Choosing operators to bound an ionization energy: 6 electrons in 6 orbitals of AlS⁻ at 3.05 Å

AlS⁻, with its nuclei 3.05 Å apart along z. We keep 6 electrons in 6 localized RHF/cc-pVDZ orbitals, and freeze the other 24. Filled in the mean field: 1 = px(S), 2 = py(S), 3 = σ(Al–S). Empty: 4 = σ*(Al–S), 5 = px(Al), 6 = py(Al).

Let a_p and b_p remove an up and a down electron from orbital p, and E_pq = a_p†a_q + b_p†b_q. Then H = Σ h_pq E_pq + ½ Σ (pq|rs) (E_pq E_rs − δ_qr E_ps) is defined by these rounded integrals, with h_pq = h_qp and (pq|rs) = (qp|rs) = (rs|pq). Any others are set to zero. That can drop small repulsion integrals, apart from their mean field, which we add to h. With that and the rounding, this H is only a model of the active space. Energies are in millihartree.
h11 = −1819, h22 = −1819, h33 = −1772, h44 = −1322, h55 = −933, h66 = −933, h15 = 219, h26 = 219, h34 = 414
(11|11) = 409, (11|22) = 366, (11|33) = 328, (11|44) = 275, (11|55) = 184, (11|66) = 178, (22|22) = 409, (22|33) = 328, (22|44) = 275, (22|55) = 178, (22|66) = 184, (33|33) = 377, (33|44) = 316, (33|55) = 224, (33|66) = 224, (44|44) = 302, (44|55) = 246, (44|66) = 246, (55|55) = 298, (55|66) = 266, (66|66) = 298
(12|12) = 22, (13|13) = 23, (14|14) = 11, (15|15) = 25, (16|16) = 2, (23|23) = 23, (24|24) = 11, (25|25) = 2, (26|26) = 25, (34|34) = 89, (35|35) = 7, (36|36) = 7, (45|45) = 15, (46|46) = 15, (56|56) = 16
(11|15) = −64, (11|26) = −53, (11|34) = −94, (22|15) = −53, (22|26) = −64, (22|34) = −94, (33|15) = −27, (33|26) = −27, (33|34) = −58, (44|15) = −11, (44|26) = −11, (44|34) = −18, (55|15) = 25, (55|26) = 19, (55|34) = 41, (66|15) = 19, (66|26) = 25, (66|34) = 41
(12|16) = −5, (12|25) = −5, (12|56) = 3, (13|14) = −11, (13|45) = 10, (14|35) = 5, (15|26) = 20, (15|34) = 38, (16|25) = 2, (16|56) = 3, (23|24) = −11, (23|46) = 10, (24|36) = 5, (25|56) = 3, (26|34) = 38, (35|45) = 8, (36|46) = 8

Let E₁ be the lowest energy of this finite-basis H for 6 electrons with total spin 0 (sector 1), and E₂ that for 5 electrons with total spin 1/2 (sector 2), in the same orbitals. To bound E₂ − E₁ we need both energies from both sides. ⟨H⟩ is linear in the moments γ_pq = ⟨E_pq⟩ and Γ(pq|rs) = ⟨E_pq E_rs⟩ − δ_qr γ_ps, the spin-free one- and two-electron reduced density matrices (RDMs). As H is real, we can take the state to be real, with γ_pq = γ_qp and Γ(pq|rs) = Γ(rs|pq) = Γ(qp|sr). Minimizing ⟨H⟩ over all values of the moments that meet a chosen set of necessary conditions is a semidefinite program, and gives a lower bound (the variational 2-RDM method, or bootstrap).

Our operators are the excitations E_pq, the triplet excitations M_pq = √6 b_p†a_q, the singlet pairs S_pq = b_q a_p + b_p a_q, the triplet pairs T_pq = √6 a_q a_p, the hole pairs S† and T†, and c_p = √2 a_p and c†. The square roots only clear fractions. Averaging a state over all directions of its spin leaves γ and Γ unchanged, so we always do so, for trial states too. Then γ and Γ determine the averages of our operators' products. Normal ordering gives
⟨E_pq†E_rs⟩ = δ_pr γ_qs + Γ(qp|rs)
⟨M_pq†M_rs⟩ = 3δ_pr γ_qs − Γ(qp|rs) − 2Γ(qs|rp)
⟨S_pq†S_rs⟩ = Γ(pr|qs) + Γ(ps|qr)
⟨T_pq†T_rs⟩ = Γ(pr|qs) − Γ(ps|qr)
For holes, add 2δ_pq w_rs + 2δ_rs w_pq − δ_ps w_rq − δ_rq w_ps to each Γ(pq|rs), where w = δ − γ.

The N-representability conditions that we impose are:
- Sum rules, two for the number of electrons and one for the total spin: in sector 1, Σ γ_pp = 6, Σ_r Γ(pq|rr) = 5γ_pq and Σ_r Γ(pr|rq) = −γ_pq, and in sector 2, Σ γ_pp = 5, Σ_r Γ(pq|rr) = 4γ_pq and Σ Γ(pq|qp) = −4.
- Box bounds: 0 ≤ γ_pp ≤ 2, 0 ≤ Γ(pp|qq) ≤ 4, and any other γ is within ±1 and Γ within ±2.
- ⟨A†A⟩ ≥ 0 for each single operator A above.
- The square O†O has ⟨O†O⟩ ≥ 0 for every real combination O of the operators in a chosen basis, so that their moment matrix ⟨A†B⟩ is positive semidefinite. It has a block for each type of operator, and the constant 1 counts as type E. Complete blocks give the P (S, T), Q (S†, T†) and G (E, M) conditions.

This H is small enough to diagonalize, so we do that first. To make a trial state for each sector, we take the main kets of its exact lowest state, and optimize and round their amplitudes. Each trial state, which we don't normalize, gives an upper bound. In its kets, pq creates the singlet pair a_p†b_q† + a_q†b_p†, pp creates a_p†b_p†, and a lone p creates a_p†.
ψ₁ = 200|11 22 33⟩ + 34|11 26 33⟩ + 34|15 22 33⟩ − 25|11 22 44⟩ − 18|11 33 66⟩ − 18|22 33 55⟩ − 17|11 26 34⟩ − 17|15 22 34⟩ − 13|15 26 33⟩ − 11|11 22 34⟩ + 5|11 23 46⟩ + 5|11 26 44⟩ + 5|11 34 66⟩ + 5|13 22 45⟩ + 5|15 22 44⟩ + 5|22 34 55⟩ − 4|11 33 44⟩ − 4|22 33 44⟩ + 3|15 26 34⟩ + 3|15 33 66⟩ + 3|26 33 55⟩ + |12 33 56⟩ + |15 26 44⟩
Its energy is U₁ ≈ −5722.093, and its correlation energy, counted from its first ket, is 49. The orbitals hold 1.89, 1.89, 1.90, 0.10, 0.11 and 0.11 electrons.

ψ₂ = 500|11 33 2⟩ − 76|11 34 2⟩ − 71|11 33 6⟩ − 41|11 44 2⟩ − 35|15 33 2⟩ + 27|11 23 4⟩ + 18|15 44 2⟩ + 14|11 44 6⟩ + 13|12 33 5⟩ − 13|15 34 2⟩ + 7|34 55 2⟩ − 6|11 36 4⟩ + 5|15 34 6⟩ − 5|44 55 2⟩ − 4|12 34 5⟩ − 4|15 23 4⟩ − 4|15 44 6⟩ − 4|33 55 2⟩ + 3|13 45 2⟩ − 3|16 33 5⟩ − |34 55 6⟩
Its energy is U₂ ≈ −5666.957, and its correlation energy, counted from the determinant of its most occupied natural orbitals, is 13.2. The orbitals hold 1.98, 0.98, 1.92, 0.08, 0.02 and 0.02 electrons. We also solve each sector with complete blocks beforehand, and use those bounds and the exact energies to decide when to stop.

Each sector's gap is its U minus its lower bound, a gain is a rise of that bound, and the window on E₂ − E₁ is the sum of the two gaps. We use one basis for both sectors. We start with the operators that come nearest to annihilating ψ₁:
Block E: E14, E16, E24, E25, E35, E36, E44, E55, E66
Block M: M14, M15, M16, M24, M25, M26, M34, M35, M36
Block S: S44, S45, S46, S55, S56, S66
Block S†: S11†, S12†, S13†, S22†, S23†, S33†
Block T: T15, T26, T34, T45, T46, T56
Block T†: T12†, T13†, T15†, T23†, T26†, T34†
The bounds are then −10279 and −10630.

At each step we look for single operators or groups of up to three that would rule out either sector's minimizer, and shortlist them by cheap estimates that use the trial states. We try each candidate by solving both sectors again, and keep the one that narrows the window most per operator. Those that we show or work through are picked afterwards: the winner, the best for each sector alone, and a sample that favours the better ones. We give each with the lowest eigenvalue that its block would have at each sector's minimizer. It can gain only where that is negative. Choices are made before rounding, and ties or very near ties are broken arbitrarily. Gains, losses and computed bounds follow from the rounded gaps, so a very small gain or loss shows as zero. Moments, matrix entries, weights and other diagnostics are each rounded from unrounded values, so they can disagree in the last digits, or show as zero when small. Numbers are computed in floating point unless they are called proved. Proved bounds are rounded outwards, and their differences come from the printed numbers. By the minimizer we mean the optimal moments, taken near their analytic centre if they aren't unique.

The dual solution is a certificate: it writes ⟨H⟩ as the bound plus nonnegative terms, such as weighted squares. A term's slack is its value in ψ, so the slacks add up to the gap and show where the bound, or ψ, falls short. In a tight certificate, an operator's square can therefore have a large weight only if the operator nearly annihilates ψ. A certificate's split into squares isn't unique, so squares that we quote in different places can come from different splits.

Step 1. The gaps are 4557 and 4963. We try 25 candidates, and show 9.
Sector 1. Terms with most slack, taking at most one from each block: 244(2 + Γ(34|55)) has 471; 244(2 + Γ(34|66)) has 471.
The minimizer in sector 1 has Γ(34|44) = −2 (0.00 in ψ₁; coefficient −36 in ⟨H⟩, counting every term with this moment), γ44 = 0, Γ(34|43) = 0 and Γ(44|44) = 0. For O = E34 + E44,
⟨O†O⟩ = [γ44 + Γ(34|43)] + [γ44 + Γ(44|44)] + 2Γ(34|44) = 0.00 + 0.00 − 4.00 = −4.00, against 0.29 in ψ₁.
add | eigenvalue in sector 1 | in sector 2 | gain in sector 1 | in sector 2
E15 | −3.5 | −3.5 | 601 | 775
E26 | −3.5 | −3.5 | 601 | 775
E26, E51 | −5.8 | −6.0 | 1173 | 1477
E34 | −3.5 | −3.5 | 1071 | 1344
E34, E51 | −5.8 | −6.0 | 1683 | 2097
M12 | −10 | −10 | 162 | 185
M45 | −3.6 | −6.0 | 147 | 255
M46 | −3.6 | −6.0 | 147 | 255
M55 | −8.6 | −10 | 293 | 378
We keep E34, which moves an electron from σ*(Al–S) to σ(Al–S).

Step 2. The gaps are 3486 and 3619. We try 22 candidates, and show 8.
The minimizer in sector 2 has Γ(15|55) = −2 (0.00 in ψ₂; coefficient 50 in ⟨H⟩) and Γ(15|62) = −2 (0.02 in ψ₂; coefficient 40 in ⟨H⟩). For A = E51, B = E55 and C = E62,
⟨A†A⟩ = γ11 + Γ(15|51) = 0.5
⟨A†B⟩ = γ15 + Γ(15|55) = −3, ⟨B†B⟩ = γ55 + Γ(55|55) = 0.63
⟨A†C⟩ = Γ(15|62) = −2, ⟨B†C⟩ = Γ(26|55) = −2, ⟨C†C⟩ = γ22 + Γ(26|62) = 0.5
So O = A + B + 0.9C has ⟨O†O⟩ = −12, against 2.6 in ψ₂.
add | eigenvalue 1 | eigenvalue 2 | gain 1 | gain 2
E15, E62 | −6.9 | −6.9 | 1175 | 1486
E26 | −3.9 | −3.9 | 507 | 636
E51, E62 | −7.1 | −7.1 | 1273 | 1604
M44 | −5.5 | −5.5 | 56 | 16
M55 | −7.5 | −8.9 | 206 | 243
S14† | −4.0 | −3.1 | 134 | 8
S15† | −6.4 | −6.8 | 181 | 199
S26† | −6.4 | −6.8 | 181 | 199
We keep E51 and E62. The new certificate in sector 2 has E51 in the square of E55 + 0.91 E66 + 0.88 E51 + 0.6 E34 + …, with weight 72, and its cross terms with E51 supply all of the coefficient 76 of Γ(15|34) in ⟨H⟩.

Step 3. The gaps are 2213 and 2015. We try 28 candidates, and show 8.
The minimizer in sector 2 has Γ(35|54) = −2 (0.00 in ψ₂; coefficient 16 in ⟨H⟩), Γ(34|55) = −1.34 (0.00 in ψ₂; coefficient 82 in ⟨H⟩), Γ(33|55) = 0, Γ(35|53) = 0, Γ(44|55) = 0.45 and Γ(45|54) = −0.45. For O = S35 + S45,
⟨O†O⟩ = [Γ(33|55) + Γ(35|53)] + [Γ(44|55) + Γ(45|54)] + 2[Γ(34|55) + Γ(35|54)] = 0.00 + 0.00 − 6.68 = −6.68, against 0.03 in ψ₂.
add | eigenvalue 1 | eigenvalue 2 | gain 1 | gain 2
1 | −0.55 | −0.41 | 253 | 75
E11 | −3.1 | −2.2 | 357 | 153
E11, E43 | −6.0 | −4.8 | 793 | 633
E22, E43 | −6.0 | −4.8 | 793 | 633
E43 | −3.6 | −3.6 | 645 | 589
M21, M56 | −11 | −10 | 123 | 110
S35 | −1.8 | −3.3 | 0 | 48
S14† | −3.8 | −3.5 | 132 | 31
We keep E43, which moves an electron from σ(Al–S) to σ*(Al–S). The new certificate in sector 1 has E43 in the square of E55 + E66 + 0.73 E34 + 0.62 E43 + …, with weight 99, and its cross terms with E43 supply all of the coefficient 89 of Γ(34|34) in ⟨H⟩.

Step 4. The gaps are 1568 and 1426. We try 30 candidates, and show 8.
The minimizer in sector 1 has Γ(15|43) = −1.54 (0.09 in ψ₁; coefficient 76 in ⟨H⟩), Γ(15|15) = −2 (−0.14 in ψ₁; coefficient 25 in ⟨H⟩), γ11 = 1.93, γ44 = 0.07, γ55 = 0.08, Γ(15|34) = −0.32, Γ(15|51) = 0.03 and Γ(34|43) = 0.04. For O = E15 + 0.8 E34 + 0.5 E51,
⟨O†O⟩ = [γ55 + Γ(15|51)] + 0.64[γ44 + Γ(34|43)] + 0.25[γ11 + Γ(15|51)] + 1.6Γ(15|43) + Γ(15|15) + 0.8Γ(15|34) = 0.11 + 0.07 + 0.49 − 2.46 − 2.00 − 0.26 = −4.05, against 0.57 in ψ₁.
add | eigenvalue 1 | eigenvalue 2 | gain 1 | gain 2
E11, E15 | −4.9 | −4.2 | 436 | 315
E15 | −2.9 | −2.7 | 237 | 213
E15, E33 | −4.7 | −4.9 | 306 | 451
E26 | −2.9 | −2.7 | 237 | 213
M22 | −10 | −7.7 | 266 | 130
M31 | −7.9 | −7.8 | 71 | 89
S34 | −5.6 | −5.6 | 63 | 64
S26† | −5.4 | −5.0 | 151 | 113
We keep E15, which moves an electron from px(Al) to px(S).

Step 5. The gaps are 1331 and 1213. We try 30 candidates, and show 6.
Sector 2. Slack in each block or other part of the certificate, leaving out any that rounds to zero: box bounds 1085, single operators 25, E 100, M 1, S† 2.
Sector 2. Terms with most slack: 72(2 + Γ(33|34)) has 121; 50(2 − Γ(22|26)) has 101; the square of E66 + 0.86 E55 + 0.63 E34 + 0.55 E43 + … with weight 119 has 83.
The minimizer in sector 2 has Γ(33|34) = −2 (−0.32 in ψ₂; coefficient −116 in ⟨H⟩) and Γ(15|33) = −2 (−0.28 in ψ₂; coefficient −54 in ⟨H⟩). For A = E34, B = E15 and C = E33,
⟨A†A⟩ = γ44 + Γ(34|43) = 0.06
⟨A†B⟩ = Γ(15|43) = 0.04, ⟨B†B⟩ = γ55 + Γ(15|51) = 0.12
⟨A†C⟩ = γ34 + Γ(33|34) = −2.47, ⟨B†C⟩ = Γ(15|33) = −2, ⟨C†C⟩ = γ33 + Γ(33|33) = 3.81
So O = A + 0.8B + 0.7C has ⟨O†O⟩ = −3.6, against 0.94 in ψ₂.
add | eigenvalue 1 | eigenvalue 2 | gain 1 | gain 2
E11, E33 | −6.3 | −5.4 | 337 | 371
E13 | −2.3 | −1.1 | 89 | 22
E33 | −2.7 | −3.1 | 69 | 238
M12, M56 | −11 | −10 | 113 | 100
M22 | −10 | −8.6 | 260 | 147
M65 | −6.4 | −6.5 | 26 | 27
We keep M22, which flips the spin in py(S).

Step 6. The gaps are 1071 and 1066. We try 27 candidates, and show 10.
The minimizer in sector 1 has Γ(11|15) = 2 (0.23 in ψ₁; coefficient −128 in ⟨H⟩), γ11 = 1.23, γ15 = −0.19, γ55 = 0.77, Γ(11|11) = 0.48, Γ(11|55) = 0.68 and Γ(15|51) = 0.68. For O = M15 + 0.9 M11,
⟨O†O⟩ = [3γ55 − 2Γ(11|55) − Γ(15|51)] + 0.81[3γ11 − 3Γ(11|11)] + 1.8[3γ15 − 3Γ(11|15)] = 0.27 + 1.82 − 11.83 = −9.74, against 0.1 in ψ₁.
add | eigenvalue 1 | eigenvalue 2 | gain 1 | gain 2
E11 | −3.5 | −3.4 | 201 | 102
E22 | −3.3 | −2.5 | 82 | 28
E22, E33 | −5.0 | −4.2 | 171 | 248
E32 | −1.8 | −2.0 | 31 | 43
E33 | −1.9 | −3.2 | 31 | 225
M11 | −8.5 | −8.1 | 239 | 129
M21 | −6.3 | −5.8 | 75 | 29
M31 | −6.4 | −8.0 | 55 | 71
S34† | −6.9 | −6.3 | 135 | 161
T25† | −2.6 | −1.2 | 46 | 7
We keep M11, which flips the spin in px(S).

Step 7. The gaps are 832 and 937. We try 28 candidates, and show 8.
The minimizer in sector 2 has Γ(36|64) = −2 (0.00 in ψ₂; coefficient 16 in ⟨H⟩), γ66 = 0.07, Γ(36|63) = 0 and Γ(46|64) = 0.02. For O = E36 + E46,
⟨O†O⟩ = [γ66 + Γ(36|63)] + [γ66 + Γ(46|64)] + 2Γ(36|64) = 0.07 + 0.09 − 4.00 = −3.84, against 0.03 in ψ₂.
add | eigenvalue 1 | eigenvalue 2 | gain 1 | gain 2
E33 | −1.3 | −3.3 | 26 | 215
E46 | −1.6 | −1.9 | 17 | 31
E64 | −2.0 | −1.9 | 28 | 30
M21, M65 | −9.2 | −10 | 96 | 127
M33, M43, M66 | −13 | −7.1 | 117 | 183
M65 | −4.7 | −6.4 | 13 | 25
S34† | −7.2 | −6.0 | 152 | 147
T25† | −3.7 | −2.7 | 46 | 62
We keep S34†, which puts a singlet pair into σ(Al–S) and σ*(Al–S). The new certificate in sector 1 has S34† in the square of S34† + 0.42 S33† − 0.31 S11† − 0.31 S22†, with weight 18, and its cross terms with S34† supply all of the coefficient −22 of Γ(23|24) in ⟨H⟩.

Step 8. The gaps are 680 and 790. We try 30 candidates, and show 11.
Sector 1. Terms with most slack: the square of E66 + 0.91 E55 + 0.75 E62 + 0.66 E43 + … with weight 64 has 115; 49(2 − Γ(11|26)) has 76.
Sector 1. The off-diagonal moments that lower the minimizer's energy most, relative to ψ₁, are Γ(11|34) = 2 (−0.35 in ψ₁; coefficient −188 in ⟨H⟩), Γ(22|34) = 2 (−0.35 in ψ₁; coefficient −188 in ⟨H⟩) and γ15 = −0.40 (0.20 in ψ₁; coefficient 438 in ⟨H⟩).
The minimizer in sector 2 has Γ(25|56) = −2 (0.00 in ψ₂; coefficient 6 in ⟨H⟩), γ55 = 0.10, γ66 = 0.06, Γ(22|66) = 0, Γ(26|55) = −0.10, Γ(26|62) = 0 and Γ(55|55) = 0.10. For O = M26 − M55,
⟨O†O⟩ = [3γ66 − 2Γ(22|66) − Γ(26|62)] + [3γ55 − 3Γ(55|55)] + 2[2Γ(25|56) + Γ(26|55)] = 0.18 + 0.00 − 8.20 = −8.02, against 0.11 in ψ₂.
add | eigenvalue 1 | eigenvalue 2 | gain 1 | gain 2
1 | −0.91 | −0.82 | 47 | 65
E11, E22, E26 | −5.7 | −3.6 | 310 | 220
E11, E26, E33 | −4.7 | −5.5 | 284 | 411
E33 | −1.5 | −2.6 | 14 | 166
E45 | −0.26 | −1.9 | 0 | 30
E46 | −0.52 | −1.9 | 0 | 31
E54 | −2.3 | −1.8 | 34 | 30
M55 | −3.5 | −5.6 | 18 | 46
S35 | −0.0083 | −2.1 | 0 | 33
S44† | −5.2 | −4.6 | 57 | 91
S66† | −6.7 | −6.3 | 88 | 88
We keep E11, E26 and E33. To see why E33 and E11 go together, note that E33|11 33 2⟩ = E11|11 33 2⟩. So this ket of ψ₂ is annihilated by E33 − E11. Its square averages to 0.10 in ψ₂, against 3.8 for E33 alone. The new certificate in sector 2 has E11 in the square of E15 − 0.81 E11 + 0.8 E33 + 0.29 E51 + …, with weight 12, and its cross terms with E11 supply −26 of the coefficient −128 of Γ(11|15) in ⟨H⟩.

Step 9. The gaps are 396 and 379. We try 29 candidates, and show 6.
Sector 1. Slack by part: box bounds 331, single operators 4, E 47, M 8, S 1, S† 5.
Sector 1. Terms with most slack: the square of E66 + 0.93 E55 + 0.86 E34 + 0.5 E26 + … with weight 70 has 32; 16(2 + Γ(35|45)) has 32.
The minimizer in sector 1 has Γ(35|45) = −2 (0.00 in ψ₁; coefficient 16 in ⟨H⟩), Γ(33|44) = 0.10, Γ(34|43) = 0.10 and Γ(55|55) = 0.11. For O = S34 + S55,
⟨O†O⟩ = [Γ(33|44) + Γ(34|43)] + 2Γ(55|55) + 4Γ(35|45) = 0.20 + 0.22 − 8.00 = −7.58, against 0.17 in ψ₁.
add | eigenvalue 1 | eigenvalue 2 | gain 1 | gain 2
E22 | −3.7 | −0.92 | 90 | 7
E46 | −0.18 | −1.9 | 0 | 28
M12, M21, M56 | −10 | −8.8 | 114 | 67
M23 | −4.2 | −0.63 | 47 | 1
S34 | −5.7 | −5.5 | 73 | 64
S55† | −6.6 | −5.5 | 53 | 41
We keep S34, which takes a singlet pair from σ(Al–S) and σ*(Al–S).

Step 10. The gaps are 323 and 315. We try 29 candidates, and show 6.
The minimizer in sector 1 has Γ(12|16) = 2 (0.00 in ψ₁; coefficient −10 in ⟨H⟩), γ11 = 1.30, γ66 = 0.49, Γ(11|22) = 1.72, Γ(11|66) = 0.84, Γ(12|21) = −0.92 and Γ(16|61) = −0.22. For O = M16 + 0.9 M21,
⟨O†O⟩ = [3γ66 − 2Γ(11|66) − Γ(16|61)] + 0.81[3γ11 − 2Γ(11|22) − Γ(12|21)] − 5.4Γ(12|16) = 0.01 + 1.12 − 10.80 = −9.67, against 0.3 in ψ₁.
add | eigenvalue 1 | eigenvalue 2 | gain 1 | gain 2
E21 | −1.8 | −1.6 | 19 | 15
E22 | −3.5 | −0.79 | 80 | 8
M21 | −6.6 | −5.0 | 67 | 22
M46 | −0.17 | −2.0 | 0 | 32
S15† | −3.7 | −3.8 | 25 | 20
S44† | −4.1 | −4.2 | 39 | 45
We keep M21, which moves an electron from px(S) to py(S) and flips its spin.

Step 11. The gaps are 255.6 and 292.7. We try 29 candidates, and show 8.
Sector 2. Slack by part: box bounds 261, single operators 1, E 17, M 10, S 1, S† 3.
Sector 2. Terms with most slack: 16(2 + Γ(36|64)) has 32; 16(2 + Γ(35|54)) has 32; 11(2 + Γ(14|14)) has 22.
Sector 2. Off the diagonal, the energy is lowered most by γ34 = −0.43 (−0.29 in ψ₂; coefficient 828 in ⟨H⟩), Γ(22|26) = 0.40 (0.00 in ψ₂; coefficient −128 in ⟨H⟩), Γ(36|64) = −2 (0.00 in ψ₂; coefficient 16 in ⟨H⟩) and Γ(35|54) = −2 (0.00 in ψ₂; coefficient 16 in ⟨H⟩).
The minimizer in sector 1 has Γ(14|35) = −2 (0.08 in ψ₁; coefficient 10 in ⟨H⟩) and Γ(13|35) = 1.13 (−0.21 in ψ₁; coefficient 0 in ⟨H⟩). For A = M15, B = M33 and C = M43,
⟨A†A⟩ = 3γ55 − 2Γ(11|55) − Γ(15|51) = 0.13
⟨A†B⟩ = −2Γ(13|35) − Γ(15|33) = −2.76, ⟨B†B⟩ = 3γ33 − 3Γ(33|33) = 0.17
⟨A†C⟩ = −2Γ(14|35) − Γ(15|34) = 4.27, ⟨B†C⟩ = −3Γ(33|34) = 1.25, ⟨C†C⟩ = 3γ33 − 2Γ(33|44) − Γ(34|43) = 3.87
So O = A + 0.7B − 0.6C has ⟨O†O⟩ = −8.4, against 1.5 in ψ₁.
add | eigenvalue 1 | eigenvalue 2 | gain 1 | gain 2
E42 | −2.2 | −2.4 | 35.4 | 33.5
E45 | −0.36 | −1.8 | 0.0 | 28.4
E56 | −2.8 | −2.8 | 23.5 | 23.6
M12 | −5.3 | −5.7 | 20.5 | 20.0
M33, M43 | −6.4 | −3.7 | 50.6 | 34.7
M66 | −4.0 | −5.5 | 12.9 | 45.4
S22 | −4.5 | −5.6 | 24.0 | 25.1
S44† | −4.2 | −4.3 | 40.9 | 46.0
We keep S44†, which puts a singlet pair into σ*(Al–S).

Step 12. The gaps are 214.7 and 246.7. We try 29 candidates, and show 5.
The minimizer in sector 1 has Γ(14|35) = −2 (0.08 in ψ₁; coefficient 10 in ⟨H⟩), γ33 = 1.55, γ55 = 0.42, Γ(11|55) = 0.37, Γ(15|34) = −0.27, Γ(15|51) = 0.37, Γ(33|44) = 0.28 and Γ(34|43) = 0.28. For O = M15 − 0.7 M43,
⟨O†O⟩ = [3γ55 − 2Γ(11|55) − Γ(15|51)] + 0.49[3γ33 − 2Γ(33|44) − Γ(34|43)] + 1.4[2Γ(14|35) + Γ(15|34)] = 0.15 + 1.87 − 5.98 = −3.96, against 2.6 in ψ₁.
add | eigenvalue 1 | eigenvalue 2 | gain 1 | gain 2
E61, E65 | −4.6 | −4.7 | 43.4 | 44.8
E63 | −2.2 | −2.1 | 28.8 | 24.5
M43 | −4.2 | −3.5 | 39.2 | 34.5
M66 | −4.0 | −5.4 | 12.8 | 45.4
T36 | −0.72 | −1.7 | 0.0 | 23.8
We keep M43, which moves an electron from σ(Al–S) to σ*(Al–S) and flips its spin. The new certificate in sector 1 has M43 in the square of M34 − 0.81 M15 − 0.81 M26 + 0.28 M43 + …, with weight 11, and its cross terms with M43 supply all of the coefficient 10 of Γ(14|35) in ⟨H⟩.

Step 13. The gaps are 175.5 and 212.2. We try 29 candidates, and show 9.
Sector 2. Slack by part: box bounds 176, single operators 1, E 16, M 16, S 1, S† 2.
Sector 2. Off the diagonal, the energy is lowered most by γ34 = −0.40 (−0.29 in ψ₂; coefficient 828 in ⟨H⟩), Γ(22|26) = 0.36 (0.00 in ψ₂; coefficient −128 in ⟨H⟩) and Γ(36|64) = −2 (0.00 in ψ₂; coefficient 16 in ⟨H⟩).
The minimizer in sector 1 has Γ(25|65) = −2 (0.00 in ψ₁; coefficient 6 in ⟨H⟩), γ55 = 0.41, γ66 = 0.41, Γ(22|55) = 0.53, Γ(25|52) = −0.14, Γ(55|66) = 0.43 and Γ(56|65) = −0.41. For O = M25 − M56,
⟨O†O⟩ = [3γ55 − 2Γ(22|55) − Γ(25|52)] + [3γ66 − 2Γ(55|66) − Γ(56|65)] + 6Γ(25|65) = 0.31 + 0.78 − 12.00 = −10.91, against 0.3 in ψ₁.
add | eigenvalue 1 | eigenvalue 2 | gain 1 | gain 2
E12 | −1.7 | −2.0 | 16.7 | 20.2
E22 | −2.6 | −0.52 | 39.3 | 5.9
E45 | −0.36 | −1.8 | 0.0 | 27.9
E61, E65 | −4.6 | −4.7 | 44.0 | 44.8
M12 | −5.3 | −5.6 | 21.3 | 20.0
M55 | −4.3 | −6.0 | 17.7 | 45.3
M56 | −5.9 | −6.0 | 24.1 | 24.3
M66 | −4.1 | −5.9 | 13.3 | 45.3
T36 | −0.65 | −1.6 | 0.0 | 22.7
We keep M55, which flips the spin in px(Al).

Step 14. The gaps are 157.8 and 166.9. We try 24 candidates, and show 10.
Sector 1. Slack by part: box bounds 104, single operators 4, E 27, M 14, S 2, S† 7.
Sector 1. Terms with most slack: 10(2 − Γ(12|52)) has 20; the square of E66 + 0.98 E34 + 0.88 E55 + 0.47 E15 + … with weight 77 has 17.
Sector 2. Terms with most slack: 16(2 + Γ(36|64)) has 32; 10(2 − Γ(12|52)) has 20.
The minimizer in sector 1 has Γ(22|34) = 2 (−0.35 in ψ₁; coefficient −188 in ⟨H⟩). For A = S23† and B = S24†,
⟨A†A⟩ = 2 − γ22 − γ33 + Γ(22|33) + Γ(23|32) = 0.31
⟨A†B⟩ = −γ34 + Γ(22|34) + Γ(23|42) = 1.34, ⟨B†B⟩ = 2 − γ22 − γ44 + Γ(22|44) + Γ(24|42) = 0.34
So O = A − B has ⟨O†O⟩ = −2.0, against 0.02 in ψ₁.
add | eigenvalue 1 | eigenvalue 2 | gain 1 | gain 2
E22 | −2.6 | −0.54 | 33.6 | 5.7
E56 | −2.6 | −2.7 | 21.9 | 23.0
E61, E65 | −3.6 | −3.9 | 30.2 | 33.6
M12 | −5.4 | −5.7 | 21.7 | 20.0
M46 | −0.0017 | −2.0 | 0.0 | 31.9
M56 | −6.1 | −6.1 | 24.0 | 24.5
M66 | −4.3 | −6.0 | 31.1 | 45.8
S33 | −4.4 | −4.3 | 28.8 | 30.9
S36 | −0.45 | −2.0 | 4.8 | 29.4
S24† | −1.0 | −0.43 | 20.9 | 4.3
We keep M66, which flips the spin in py(Al).

Step 15. The gaps are 126.7 and 121.1. We try 21 candidates, and show 6.
The minimizer in sector 1 has Γ(16|56) = −2 (0.00 in ψ₁; coefficient 6 in ⟨H⟩), γ55 = 0.26, γ66 = 0.41, Γ(11|66) = 0.78, Γ(16|61) = −0.38, Γ(55|66) = 0.11 and Γ(56|65) = 0.04. For O = M16 − M65,
⟨O†O⟩ = [3γ66 − 2Γ(11|66) − Γ(16|61)] + [3γ55 − 2Γ(55|66) − Γ(56|65)] + 6Γ(16|56) = 0.05 + 0.52 − 12.00 = −11.43, against 0.3 in ψ₁.
add | eigenvalue 1 | eigenvalue 2 | gain 1 | gain 2
E52, E56, E61 | −4.3 | −4.4 | 33.5 | 36.3
M52 | −6.5 | −6.5 | 22.9 | 21.1
M65 | −5.7 | −5.8 | 12.3 | 12.5
S15 | −3.7 | −3.9 | 11.8 | 11.9
S33 | −4.5 | −4.4 | 30.7 | 31.4
S15† | −3.8 | −3.8 | 20.2 | 19.9
We keep S33, which takes a singlet pair from σ(Al–S). Note that S34|11 34 2⟩ = S33|11 33 2⟩ and S34|11 23 4⟩ = −0.5 S33|11 33 2⟩. In ψ₂, |11 34 2⟩, |11 23 4⟩ and |11 33 2⟩ have amplitudes −76, 27 and 500, so they cancel in S34 + 0.18 S33. Its square averages to 0.012 in ψ₂, against 0.12 for S34 alone. The new certificate in sector 2 has S33 in the square of S34 + 0.39 S44 + 0.3 S33 + 0.23 S66 + …, with weight 26, and its cross terms with S33 supply all of the coefficient 7 of Γ(36|36) in ⟨H⟩.

Step 16. The gaps are 96.0 and 89.7. We try 21 candidates, and show 9.
Sector 1. Terms with most slack: 10(2 − Γ(12|52)) has 20; 6.0(2 + Γ(16|56)) has 12.
The minimizer in sector 1 has Γ(25|65) = −2 (0.00 in ψ₁; coefficient 6 in ⟨H⟩), Γ(16|25) = −2 (0.09 in ψ₁; coefficient 4 in ⟨H⟩), Γ(16|56) = −2 (0.00 in ψ₁; coefficient 6 in ⟨H⟩), γ11 = 1.75, γ55 = 0.25, γ66 = 0.38, Γ(16|61) = −0.25, Γ(25|52) = −0.10 and Γ(56|65) = −0.16. For O = E25 + E56 + 0.8 E61,
⟨O†O⟩ = [γ55 + Γ(25|52)] + [γ66 + Γ(56|65)] + 0.64[γ11 + Γ(16|61)] + 2Γ(25|65) + 1.6Γ(16|25) + 1.6Γ(16|56) = 0.15 + 0.22 + 0.96 − 4.00 − 3.20 − 3.20 = −9.07, against 1.4 in ψ₁.
add | eigenvalue 1 | eigenvalue 2 | gain 1 | gain 2
E12 | −1.8 | −2.0 | 18.0 | 19.8
E52 | −2.1 | −2.4 | 9.7 | 10.6
E52, E61, E65 | −4.3 | −4.6 | 35.3 | 37.9
E56, E61 | −3.7 | −3.8 | 31.0 | 32.9
M12, M52, M56 | −9.4 | −10 | 44.7 | 44.5
M52 | −6.5 | −6.6 | 23.2 | 21.3
M56 | −5.5 | −5.8 | 12.5 | 12.7
S15, S22 | −4.9 | −6.2 | 32.4 | 36.1
S22 | −3.0 | −4.0 | 4.8 | 5.1
We keep M52, which moves an electron from py(S) to px(Al) and flips its spin.

Step 17. The gaps are 72.8 and 68.4. We try 21 candidates, and show 8.
Sector 2. Slack by part: box bounds 28, single operators 1, E 12, M 24, S 1, S† 2.
Sector 2. Off the diagonal, the energy is lowered most by γ34 = −0.37 (−0.29 in ψ₂; coefficient 828 in ⟨H⟩), Γ(22|26) = 0.28 (0.00 in ψ₂; coefficient −128 in ⟨H⟩) and Γ(22|34) = −0.20 (−0.29 in ψ₂; coefficient −188 in ⟨H⟩).
The minimizer in sector 2 has Γ(25|65) = −2 (0.00 in ψ₂; coefficient 6 in ⟨H⟩), Γ(16|56) = −2 (0.00 in ψ₂; coefficient 6 in ⟨H⟩), γ11 = 1.72, γ55 = 0.11, γ66 = 0.15, Γ(16|25) = −0.57, Γ(16|61) = −0.10, Γ(25|52) = −0.10 and Γ(56|65) = −0.08. For O = E56 + 0.8 E25 + 0.6 E61,
⟨O†O⟩ = [γ66 + Γ(56|65)] + 0.64[γ55 + Γ(25|52)] + 0.36[γ11 + Γ(16|61)] + 1.6Γ(25|65) + 1.2Γ(16|56) + 0.96Γ(16|25) = 0.07 + 0.01 + 0.58 − 3.20 − 2.40 − 0.55 = −5.49, against 0.72 in ψ₂.
add | eigenvalue 1 | eigenvalue 2 | gain 1 | gain 2
1 | −0.12 | −0.075 | 15.5 | 3.9
E52, E61, E65 | −3.2 | −3.3 | 25.2 | 27.7
E56, E61 | −3.0 | −3.0 | 23.8 | 26.3
E65 | −1.9 | −2.0 | 11.3 | 11.8
M65 | −7.2 | −7.7 | 22.9 | 24.6
S66† | −3.1 | −2.7 | 6.3 | 4.5
T13, T14, T35 | −0.26 | −0.47 | 0.6 | 1.6
T24†, T36†, T46† | −0.40 | 0 | 1.3 | 0.0
We keep M65, which moves an electron from px(Al) to py(Al) and flips its spin. Since M65 takes an electron from the nearly empty px(Al), it nearly annihilates ψ₂, and its square averages to only 0.057 there. The new certificate in sector 2 has M65 in the square of M25 − 0.39 M65 + 0.37 M21 + 0.17 M16 + …, with weight 15, and its cross terms with M65 supply all of the coefficient 6 of Γ(16|56) in ⟨H⟩.

Step 18. The gaps are 49.9 and 43.8. We try 23 candidates, and show 9.
The minimizer in sector 1 has Γ(33|33) = 1.406 (1.83 in ψ₁), γ44 = 0.316 (0.10 in ψ₁), Γ(11|44) = 0.43 (0.16 in ψ₁), γ11 = 1.749, γ33 = 1.684, Γ(11|11) = 1.60, Γ(11|33) = 3.117, Γ(33|44) = 0.119 and Γ(44|44) = 0.22. For O = E33 + 0.7 E44 − 0.5 E11 − 1,
⟨O†O⟩ = [γ33 + Γ(33|33)] + 0.49[γ44 + Γ(44|44)] + 0.25[γ11 + Γ(11|11)] + 1 + 1.4Γ(33|44) − Γ(11|33) − 2γ33 − 0.7Γ(11|44) − 1.4γ44 + γ11 = 5.190 (diagonal) − 5.313 (cross terms) = −0.123, against 0.034 in ψ₁.
add | eigenvalue 1 | eigenvalue 2 | gain 1 | gain 2
1 | −0.12 | −0.081 | 14.6 | 4.1
E12 | −0.60 | −0.88 | 5.7 | 8.6
M12 | −1.8 | −2.4 | 7.8 | 8.5
M23 | −1.4 | −0.46 | 14.5 | 1.7
S11 | −2.6 | −2.8 | 4.8 | 4.7
S23 | −0.20 | −0.20 | 1.9 | 0.6
S36 | −0.30 | −0.065 | 2.5 | 0.2
S25† | −0.10 | −0.069 | 2.6 | 1.0
T13, T14, T35 | −0.20 | −0.44 | 0.9 | 1.2
We keep the constant.

Step 19. The gaps are 35.3 and 39.7. We try 27 candidates, and show 6.
Sector 1. Slack by part: box bounds 4.0, single operators 0.4, E 10.9, M 16.6, S 1.6, S† 1.8.
Sector 2. Slack by part: box bounds 4.0, single operators 1.2, E 9.2, M 21.9, S 0.9, S† 2.2, T 0.2, T† 0.1.
Sector 2. Terms with most slack: the square of M21 + 0.74 M52 − 0.69 M65 + 0.22 M25 + … with weight 2.6 has 12; the square of E66 + 0.96 E55 + 0.94 E34 + 0.55 E44 + … with weight 93 has 7; 2.0(2 + Γ(16|16)) has 4.0.
The minimizer in sector 2 has Γ(13|45) = −0.20 (−0.03 in ψ₂; coefficient 20 in ⟨H⟩), Γ(15|43) = 0.17 (0.06 in ψ₂; coefficient 76 in ⟨H⟩), Γ(11|44) = 0.25, Γ(14|41) = 0.01, Γ(33|55) = 0.21 and Γ(35|53) = −0.11. For O = T14 + 0.9 T35,
⟨O†O⟩ = [Γ(11|44) − Γ(14|41)] + 0.81[Γ(33|55) − Γ(35|53)] + 1.8[Γ(13|45) − Γ(15|43)] = 0.240 + 0.259 − 0.666 = −0.167, against 0.10 in ψ₂.
add | eigenvalue 1 | eigenvalue 2 | gain 1 | gain 2
M12 | −1.5 | −2.1 | 6.7 | 8.9
M56 | −1.1 | −0.34 | 4.4 | 1.9
S12 | −0.043 | −0.35 | 0.2 | 1.5
S22 | −0.44 | −0.23 | 2.1 | 1.4
S14† | −0.14 | −0.18 | 2.1 | 1.5
T14, T35 | −0.041 | −0.093 | 0.0 | 0.4
We keep M12, which moves an electron from py(S) to px(S) and flips its spin. Since M12 puts an electron into the nearly full px(S), it nearly annihilates ψ₂, and its square averages to only 0.022 there. The new certificate in sector 2 has M12 in the square of M16 + 0.56 M25 + 0.24 M12 + 0.2 M21 + …, with weight 14, and its cross terms with M12 supply −6.7 of the coefficient −10 of Γ(12|61) in ⟨H⟩.

With 22 operators added, the gaps are 28.64 and 30.8. We stop here to keep the program small. Complete blocks would leave 3.01 and 1.621. This is what each of the earlier choices is now worth:
operators | loss in sector 1 if removed | in sector 2
E34 | 247.5 | 207.8
E51, E62 | 215.6 | 210.0
E43 | 49.7 | 44.8
E15 | 145.9 | 136.3
M22 | 3.6 | 39.0
M11 | 5.1 | 39.7
S34† | 90.6 | 91.9
E11, E26, E33 | 162.0 | 176.6
S34 | 65.6 | 66.7
M21 | 21.3 | 21.9
S44† | 45.0 | 46.3
M43 | 39.9 | 36.6
M55 | 0.56 | 33.9
M66 | 12.7 | 46.0
S33 | 28.8 | 29.9
M52 | 22.2 | 20.9
M65 | 21.1 | 21.7
1 | 13.5 | 4.5

The sum-of-squares certificate for the conditions that we chose, rounded to rational numbers and verified in exact arithmetic, proves E₁ ≥ −5750.74. These are some of its main squares:
weight | operator | slack
145 | E34 + 0.66 E66 + 0.66 E55 − 0.34 + … | 3.6
82 | E44 + 0.94 E33 + 0.33 E55 − 2.26 + … | 0.8
34 | E55 + 0.59 E26 + 0.56 E66 − 0.98 + … | 1.8
15 | M22 + M66 + 0.79 M11 + 0.79 M55 | 0.3
The sum E33 + E44 counts the electrons in σ(Al–S) and σ*(Al–S) together, and that number fluctuates much less than its parts: its variance is 0.0025 in ψ₁, against 0.12 for E44 alone.

The sum-of-squares certificate for the conditions that we chose, rounded to rational numbers and verified in exact arithmetic, proves E₂ ≥ −5697.8. These are some of its main squares:
weight | operator | slack
119 | E34 + 0.83 E55 + 0.83 E66 + 0.4 E44 + … | 5.0
31 | E26 + 0.67 E55 + 0.59 E44 − 0.88 + … | 1.3
29 | S34 + 0.34 S44 + 0.27 S33 + 0.14 S55 + … | 0.7
18 | S34† − 0.83 S33† − 0.31 S44† − 0.31 S11† + … | 0.5
Note that S34†|11 34 2⟩ = −S44†|11 33 2⟩ and S34†|11 23 4⟩ = 0.5 S44†|11 33 2⟩. In ψ₂, |11 34 2⟩, |11 23 4⟩ and |11 33 2⟩ have amplitudes −76, 27 and 500, so they cancel in S34† − 0.18 S44†. Its square averages to 0.012 in ψ₂, against 0.12 for S34† alone.

With the trial states, we have proved −5750.8 ≤ E₁ ≤ −5722.0 and −5697.8 ≤ E₂ ≤ −5666.9, and so 24.2 ≤ E₂ − E₁ ≤ 83.9. In particular, sector 1 is the lower. This holds for this rounded H, and is not a bound for the real molecule. Our earlier diagonalization gave E₂ − E₁ ≈ 55.5.